Two bosons on a ring with a barrier

Two bosons (ħ = m = 1) move in the continuum on a ring of circumference 10, with −5 ≤ x ≤ 5, in the potential v(x) = χ[−0.5, 0.5], where χ is 1 on its interval and 0 elsewhere. They have the softened dipolar repulsion w(r) = 1/(r² + 0.5625)^(3/2) along the chord r = (10/π)|sin(πΔx/10)|. E is the lowest level without flux. What does a flux Φ of half a quantum do?

Bounds, including those on w and one-particle levels, are rounded outwards (lower ones down, upper ones up). Tabulated gaps come from the printed numbers.

The lowest one-particle levels are:
Φ | orbital | free wavenumber | energy to first order in v | certified at least
0 | 1 | 0 | 0 + 0.100 | 0.038
0 | 2, 3 | ±(1/5)π | 0.197 + 0.100 ± 0.094 | 0.202, 0.348
0 | 4, 5 | ±(2/5)π | 0.790 + 0.100 ± 0.076 | 0.810, 0.979
½ | 1, 2 | ±(1/10)π | 0.049 + 0.100 ± 0.098 | 0.050, 0.154
Dropping w gives E ≥ 2 × 0.038 = 0.076, and w ≥ w(10/π) ≥ 0.028 raises that to 0.104.

A preliminary trial state gives E ≤ 0.26. Bazley's inequality w ≥ P[P(w + c)⁻¹P]⁻¹P − c holds for any projection P and shift c > 0. If P keeps the orbital products with energy under the cutoff 0.26 + c, all others stay at or above 0.26, and a finite matrix gives the bound. For the orbitals (1,1) alone, ⟨w⟩ ≈ 0.465 would become 1/4.264 − 0.1 ≈ 0.135 at c = 0.1. The cutoff 0.36 keeps (1,1) and (1,2), where 1/(w + 0.1) ≈ [[4.264, 0], [0, 2.995]]. From unrounded entries and orbital energies, H becomes [[0.2116, 0], [0, 0.4753]], which gives 0.211. The best trial state's main configurations in the first eight orbitals have these uncertified weights.
orbitals | energy | in that matrix's lowest state | in the best trial state
(1,1) | 2 × 0.038 = 0.076 | 1.0000 | 0.7168
(2,2) | 2 × 0.202 = 0.404 | left out | 0.1763
(1,3) | 0.038 + 0.348 = 0.386 | left out | 0.0820
(3,3) | 2 × 0.348 = 0.696 | left out | 0.0215
(2,4) | 0.202 + 0.810 = 1.012 | left out | 0.0015
(4,4) | 2 × 0.810 = 1.620 | left out | 0.0009
(5,5) | 2 × 0.979 = 1.958 | left out | 0.0005
all others | – | under 0.0005 | 0.0005

Rayleigh–Ritz gives upper bounds, and gaps are relative to w's effect, 0.181.
c | cutoff | states | lower | upper | gap | time
0.1 | 0.36 | 2 | 0.21 | 0.55 | 188% | 50 ms
0.7 | 0.96 | 7 | 0.2530 | 0.2624 | 5.2% | 50 ms
3 | 3.26 | 25 | 0.25675 | 0.25752 | 0.43% | 50 ms
10 | 10.26 | 86 | 0.256967 | 0.256989 | 0.012% | 70 ms
30 | 30.26 | 249 | 0.2569725 | 0.2569788 | 0.0035% | 0.16 s
At the fixed cutoff 10.26, c = 0.5 gives 0.256846, c = 5 gives 0.256953, c = 10 gives 0.256967 and c = 11 gives only the omitted states' 10.26 − 11 = −0.74. Altogether 0.2569725 ≤ E ≤ 0.2569788. Even without w, the enclosures of the orbital energies would leave a gap of 3.2×10⁻⁶.

The same method encloses the other state.
state | bound without w | main orbitals and weight | lower | upper | minus E
lowest level at Φ = ½ | 0.100 | (1,1), 60% | 0.292917 | 0.292937 | [0.0359382, 0.0359645]
The flux raises the ground state by between 0.0359382 and 0.0359645.

Other repulsions give:
w | ground state at Φ = 0 | at Φ = ½ | shift
0.1/(r² + 0.5625)^(3/2) | [0.11777, 0.11778] | [0.14739, 0.14740] | [0.02961, 0.02963]
0.25/(r² + 0.5625)^(3/2) | [0.16133, 0.16135] | [0.19565, 0.19566] | [0.03430, 0.03433]
0.5/(r² + 0.5625)^(3/2) | [0.20635, 0.20636] | [0.24288, 0.24289] | [0.03652, 0.03654]
1.5/(r² + 0.5625)^(3/2) | [0.29117, 0.29119] | [0.32616, 0.32617] | [0.03497, 0.03500]